Ground-state bootstrap of a loop of three Josephson junctions

Superconducting islands 1 and 2 and the ground, 0, are joined by the junctions 1–0, 1–2 (two pairs at a time, flux phase π/2) and 2–0 (area 2). A junction of the default area, 1, has capacitance C and Josephson energy 6, in units of e²/2C. A further capacitance C joins each of 1–0 and 2–0. H = 4nᵀc⁻¹n + V, where c is the capacitance matrix in units of C, nⱼ = −i ∂/∂φⱼ counts Cooper pairs, with no cut-off, and
  V = −6 cos φ₁ − 12 cos φ₂ + 6 sin(2φ₁ − 2φ₂).
Bound the ground energy E₀ on both sides.

Bounds are rounded outwards (lower ones down, upper ones up). Gaps and growth factors come from the printed numbers.

Here c = [3, −1; −1, 4], so the charging energy is (16n₁² + 8n₁n₂ + 12n₂²)/11. For an angle θ, write i[H, θ] = 2κm with [θ, m] = i, and V′ = i[m, V]. The stationarity of m sin tθ is the recursion 2κt⟨m cos tθ m⟩ = ⟨V′ sin tθ⟩ − ½κt³⟨cos tθ⟩. For instance, at t = 1:
  θ = 2φ₁ − 2φ₂: κ = 80/11, m = 0.3n₁ − 0.2n₂, V′ = 1.8 sin φ₁ − 2.4 sin φ₂ + 6 cos(2φ₁ − 2φ₂)
    ⟨m cos θ m⟩ = (132⟨cos(2φ₁ − φ₂)⟩ + 99⟨cos(φ₁ − 2φ₂)⟩ − 400⟨cos(2φ₁ − 2φ₂)⟩ − 99⟨cos(3φ₁ − 2φ₂)⟩ − 132⟨cos(2φ₁ − 3φ₂)⟩ + 330⟨sin(4φ₁ − 4φ₂)⟩)/1600
  θ = φ₁: κ = 16/11, m = n₁ + 0.25n₂, V′ = 6 sin φ₁ + 3 sin φ₂ + 9 cos(2φ₁ − 2φ₂)
    ⟨m cos θ m⟩ = (66 − 16⟨cos φ₁⟩ − 66⟨cos 2φ₁⟩ − 33⟨cos(φ₁ + φ₂)⟩ + 33⟨cos(φ₁ − φ₂)⟩ − 99⟨sin(φ₁ − 2φ₂)⟩ + 99⟨sin(3φ₁ − 2φ₂)⟩)/64
  θ = φ₂: κ = 12/11, m = (n₁ + 3n₂)/3, V′ = 2 sin φ₁ + 12 sin φ₂ − 8 cos(2φ₁ − 2φ₂)
    ⟨m cos θ m⟩ = (66 − 6⟨cos φ₂⟩ − 11⟨cos(φ₁ + φ₂)⟩ + 11⟨cos(φ₁ − φ₂)⟩ − 66⟨cos 2φ₂⟩ − 44⟨sin(2φ₁ − φ₂)⟩ + 44⟨sin(2φ₁ − 3φ₂)⟩)/24

For a real periodic F, H is the local energy ε = (H exp F)/exp F plus a positive form in the operators ∂ⱼ − ∂ⱼF. Take
  F = 0.7 cos φ₁ + 1.5 cos φ₂ − 0.5 sin(2φ₁ − 2φ₂)
  ∂₁F = −0.7 sin φ₁ − cos(2φ₁ − 2φ₂)
  ∂₂F = −1.5 sin φ₂ + cos(2φ₁ − 2φ₂)
  ε = (−1371 − 2740 cos φ₁ − 5700 cos φ₂ + 196 cos 2φ₁ + 210 cos(φ₁ + φ₂) − 210 cos(φ₁ − φ₂) + 675 cos 2φ₂ + 600 sin(2φ₁ − φ₂) + 420 sin(φ₁ − 2φ₂) + 1300 sin(2φ₁ − 2φ₂) − 420 sin(3φ₁ − 2φ₂) − 600 sin(2φ₁ − 3φ₂) − 500 cos(4φ₁ − 4φ₂))/550
A sum of squares proves ε ≥ −17.7, so E₀ ≥ −17.7. With more harmonics,
  F = 0.86 cos φ₁ + 2.82 cos φ₂ − 0.2 cos 2φ₂ − 0.13 sin(2φ₁ − φ₂) − 0.38 sin(2φ₁ − 2φ₂) + 0.02 sin(2φ₁ − 3φ₂)
  ε = (−304495 − 261200 cos φ₁ − 435280 cos φ₂ + 29584 cos 2φ₁ − 4828 sin 2φ₁ + 48504 cos(φ₁ + φ₂) − 48504 cos(φ₁ − φ₂) + 15652 sin(φ₁ − φ₂) + 191456 cos 2φ₂ − 1040 sin(2φ₁ + φ₂) + 47848 sin(2φ₁ − φ₂) − 6880 cos(φ₁ + 2φ₂) + 6880 cos(φ₁ − 2φ₂) + 39216 sin(φ₁ − 2φ₂) − 67680 cos 3φ₂ − 15652 sin(3φ₁ − φ₂) + 162772 sin(2φ₁ − 2φ₂) − 1720 sin(φ₁ − 3φ₂) + 4800 cos 4φ₂ − 39216 sin(3φ₁ − 2φ₂) − 72288 sin(2φ₁ − 3φ₂) − 2535 cos(4φ₁ − 2φ₂) + 1720 sin(3φ₁ − 3φ₂) + 20056 sin(2φ₁ − 4φ₂) − 15808 cos(4φ₁ − 3φ₂) − 1120 sin(2φ₁ − 5φ₂) − 27996 cos(4φ₁ − 4φ₂) + 3648 cos(4φ₁ − 5φ₂) − 124 cos(4φ₁ − 6φ₂))/55000
Now ε ≥ −16.83, so E₀ ≥ −16.83.

At level L, an operator O combines products of up to L of V's exponentials, and of up to L − 1 with one nⱼ. Every state has ⟨O†O⟩ ≥ 0, and the ground state is stationary and has ⟨O†[H, O]⟩ ≥ 0 too. The least and greatest ⟨H⟩ that they allow bound E₀, by exactly checked semidefinite duals. The gap is from the lower bound to the best trial energy, relative to the zero-point energy, E₀ − min V ≈ 7.05.

L | operators | lower, from ⟨O†O⟩ alone | lower | upper | gap | seconds
1 | 9 | −17.55 | −17.38 | none | 0.21 | 0.08
2 | 39 | −15.9060 | −15.90478 | −11.23 | 6.2×10⁻⁵ | 3

Trial states give E₀ ≤ −15.08 (a product state) and E₀ ≤ −15.90434 (all |nⱼ| ≤ 15). With constraints left out at level 2:

restriction | lower | distance from the best trial energy grows by
no exponential multiplies an nⱼ | −15.916 | ×27
only multiples of one term's angle | −15.9125 | ×19
⟨O†[H, O]⟩ ≥ 0 only at level 1, stationarity kept | −15.9057 | ×3.1
no new operator uses 2φ₁ − 2φ₂ | −15.9130 | ×20
no new operator uses φ₁ | −15.932 | ×63

The constraints bound other means too. The last two columns are uncertified.

mean of | certified at level 2, with ⟨H⟩ ≤ the trial energy | an optimum of ⟨O†O⟩ ≥ 0 at level 1 | product state
cos φ₁ | [0.80046, 0.80090] | 0.88 | 0.82
sin(2φ₁ − 2φ₂) | [−0.60731, −0.60634] | −0.68 | −0.44
cos φ₂ | [0.88965, 0.88980] | 0.91 | 0.91
n₁² | [1.2895, 1.2938] | 1.03 | 1.13
n₁n₂ | [−0.7276, −0.7239] | −0.51 | 0 within 10⁻⁴
cos(2φ₁ − 2φ₂) | [0.18159, 0.18216] | 0 within 10⁻⁴ | 0.17
n₂² | [1.7093, 1.7131] | 1.42 | 1.56

The harmonic approximation min V + ½Σω, with min V ≈ −22.955 and ω ≈ 5.21, 9.96, gives −15.37, which is provably too high.